The saturation field of the Hubbard model on a chain with four-rings and five sites per cell

Spin-½ electrons move on an infinite one-dimensional lattice with sites A, B, C, D and E in each cell. Each cell's bonds, with the far end's cell offset in brackets, are of four types:
  α: A–B, A–E
  β: B–C, C–E
  γ: C–D
  δ: A–B(1), E–A(1)
Coordination numbers are 4 for A, 3 for B, C and E, and 1 for D.

  H = −Σ_bonds t T_ij + Σ_sites (U/2) q_i²,

with T_ij = Σ_σ (c†_iσ c_jσ + h.c.) and q_i = n_i − 1. Here t = 1 and U = 12. There is n = 1 electron per site. A field adds −ω times the total Sᶻ. What is the least ω = ω_c at which the state with all spins up is a ground state?

Bounds are rounded outwards (lower ones down, upper ones up), and Lanczos's values of Δ up. Percentages come from the printed bounds.

A lower bound on ω_c. The polarized state cannot hop, and is an eigenstate of H with energy 0 per site. If one flipped spin changes H by Δ, a dilute gas of them wins for ω < −Δ. Apply 3 S⁻_A − 2 S⁻_B + S⁻_C − 2 S⁻_E, summed over the cells R with phase exp(ikR) at k = 0. Lanczos's recursion from this state has the diagonal elements 0, 12, ≈11.983, ≈11.800, ≈9.9062 and squared couplings 119/9, 15971/1071, ≈9.9210, ≈12.074. Numbers marked ≈ are rounded from exact fractions, which the later steps use. Two vectors give Δ = 6 − √(36 + 119/9) ≤ −1.0158, and further ones −1.1050, −1.1110 and −1.1116.
A larger basis has every configuration, up to translation, that H reaches in a few steps from a flip within one site. With 153 of them, the lowest Δ is about −1.113 at k = 0, −1.095 at π/6, −1.044 at π/3, −0.963 at π/2, −0.862 at 2π/3, −0.770 at 5π/6 and −0.756 at π. At k = 0 the proved bounds are:
steps | configurations | ω_c is at least
1 | 19 | 1.0180
2 | 41 | 1.1068
3 | 67 | 1.1125
4 | 97 | 1.1128
Going on to 303 configurations adds nothing at this precision.
The flip can also fall apart. A hole at k = 0 changes H by at most 2.8036, and a distant down electron at k = 0 by at most 2.8036, which together prove nothing.

An upper bound. Spread the terms of one cell of H − ωSᶻ over equivalent places in a cluster operator h, or in several (I, II, …). The whole is then a positive sum of symmetric copies of these, so if all spins up is lowest in each, it is an exact ground state. The table has the least ω for which this was proved, with each type of term's total shared equally and with the shares optimized. In equal sharing, each of several clusters counts once for every symmetric copy that it has per cell. The equivalent sites are B ~ E. Sites are named by position, so B1 is site B of cell 1.
row | sites | bonds | equal weights | optimized | excess over 1.1128 | seconds
(a) | C0 D0; A0 B0; B0 C0; A0 B1 | 1γ; 1α; 1β; 1δ | 3.166 | 2.643 | 138% | 0.2
(b) | A0 B0 C0; B0 C0 D0; A0 E0 B1 | 1α 1β; 1β 1γ; 1α 1δ | 4.368 | 2.030 | 82% | 0.4
(c) | B0 C0 D0; A0 E0 A1 | 1β 1γ; 1α 1δ | 3.114 | 2.061 | 85% | 0.1
(d) | A0 B0 C0 D0; A0 E0 A1 B1 | 1α 1β 1γ; 2α 2δ | 3.029 | 1.769 | 59% | 0.3
(e) | A0 C0 E0 A1; B0 C0 D0 E0 | 1α 1β 1δ; 2β 1γ | 3.246 | 1.686 | 52% | 0.3
(f) | A0 C0 D0 E0 B1 | 1α 1β 1γ 1δ | 2.085 | 1.990 | 79% | 0.2
(g) | A0 C0 D0 E0 A1 | 1α 1β 1γ 1δ | 1.684 | 1.684 | 51% | 0.2
(h) | A0 B0 C0 D0 E0 B1 | 2α 2β 1γ 1δ | 1.999 | 1.698 | 53% | 0.6
(i) | A0 B0 C0 D0 E0 A1 | 2α 2β 1γ 1δ | 2.464 | 1.510 | 36% | 0.8
(j) | A0 B0 C0 D0 E0 A1 B1 | 3α 2β 1γ 2δ | 1.614 | 1.324 | 19% | 4
(k) | A0 A1 B1 C1 D1 E1 A2 | 2α 2β 1γ 2δ | 1.794 | 1.484 | 33% | 2

Row (a), with sites numbered from 1 as listed, has bonds γ 12 in I, α 12 in II, β 12 in III and δ 12 in IV. At ω = 2.65, take
  h on I = −T_12 − 0.013 q_1² + 6 q_2² − 0.301 Sᶻ_1 − 2.65 Sᶻ_2.
  h on II = −2 T_12 + 1.972 q_1² + 7.083 q_2² − 1.325 Sᶻ_1 − 1.767 Sᶻ_2.
  h on III = −2 T_12 − 0.111 q_1² + 6.013 q_2² − 1.766 Sᶻ_1 − 2.349 Sᶻ_2.
  h on IV = −2 T_12 + 4.028 q_1² + 5.028 q_2² − 1.325 Sᶻ_1 − 1.767 Sᶻ_2.
All spins up has −1.4755, −1.546, −2.0575 and −1.546. With Sᶻ lower by ½, 1, 3/2, … the lowest levels exceed that by about 0.001, 0.003, 2.59, 2.95 on I; 1.97, 0.004, 3.69, 3.09 on II; 0.20, 0.005, 2.50, 4.12 on III; 3.21, 0.005, 4.81, 3.09 on IV. So ω_c ≤ 2.65. The table's 2.643 has a separate certificate, not shown, with less rounded coefficients.

Row (b) has bonds α 12, β 23 in I, β 12, γ 23 in II and α 12, δ 13 in III. At ω = 2.04, take
  h on I = −1.108 T_12 − 2 T_23 − 0.107 q_1² + 6.985 q_2² + 6.019 q_3² − 0.556 Sᶻ_1 − 1.735 Sᶻ_2 − 1.711 Sᶻ_3.
  h on II = −T_23 − 0.019 q_2² + 6 q_3² − 0.005 Sᶻ_1 − 0.329 Sᶻ_2 − 2.04 Sᶻ_3.
  h on III = −0.892 T_12 − 2 T_13 + 6.107 q_1² − 0.212 q_2² + 5.227 q_3² − 1.484 Sᶻ_1 − 0.687 Sᶻ_2 − 1.653 Sᶻ_3.
All spins up has −2.001, −1.187 and −1.912. The levels exceed that by about 0.002, 0.005, 0.58, 0.93, 3.41, 4.00 on I; 0.003, 0.005, 0.008, 0.01, 2.00, 2.37 on II; 0.003, 0.005, 0.29, 0.84, 3.12, 3.82 on III. So ω_c ≤ 2.04. The table's 2.030 has a separate certificate.

Row (e) has bonds α 13, β 23, δ 34 in I and β 12 24, γ 23 in II. At ω = 1.69, take
  h on I = −2 T_13 − 1.502 T_23 − 2 T_34 + 3 q_1² + 3 q_4² + 11.92 q_3² + 3.129 q_2² − 0.845 Sᶻ_1 − 0.845 Sᶻ_4 − 3.222 Sᶻ_3 − 1.088 Sᶻ_2.
  h on II = −0.498(T_12 + T_24)/2 − T_23 + 0.08(q_1² + q_4²)/2 + 2.871 q_2² + 6 q_3² − 0.158(Sᶻ_1 + Sᶻ_4)/2 − 0.602 Sᶻ_2 − 1.69 Sᶻ_3.
All spins up has −3 and −1.225. The levels exceed that by about 2.53, 0.003, 2.65, 0.50, 3.62, 1.34, 7.42, 6.00 on I; 0.04, 0.003, 0.06, 0.06, 0.47, 0.51, 2.40, 2.45 on II. So ω_c ≤ 1.69. The table's 1.686 has a separate certificate.

Row (i) has bonds α 12 15, β 23 35, γ 34, δ 56. At ω = 1.52, take
  h = −0.407 T_12 − 1.593 T_15 − 0.521 T_23 − 1.479 T_35 − T_34 − 2 T_56 + 4.079 q_1² + 1.921 q_6² − 0.095 q_2² + 12.095 q_5² + 6 q_3² + 6 q_4² − 0.645 Sᶻ_1 − 0.875 Sᶻ_6 − 0.37 Sᶻ_2 − 2.67 Sᶻ_5 − 1.52 Sᶻ_3 − 1.52 Sᶻ_4.
All spins up has −3.8. The levels exceed that by about 0.005, 0.007, 0.06, 0.23, 0.52, 0.79, 1.57, 1.91, 3.34, 3.70, 7.22, 7.60. So ω_c ≤ 1.52. The table's 1.510 has a separate certificate.

Row (j) is best, and equal weights reach only 1.614. Result: 1.1128 ≤ ω_c ≤ 1.324. So no larger complex can lie more than 0.2112 per flip below the best of the trial states. The upper bound comes from row (j), by a separate certificate that is not shown.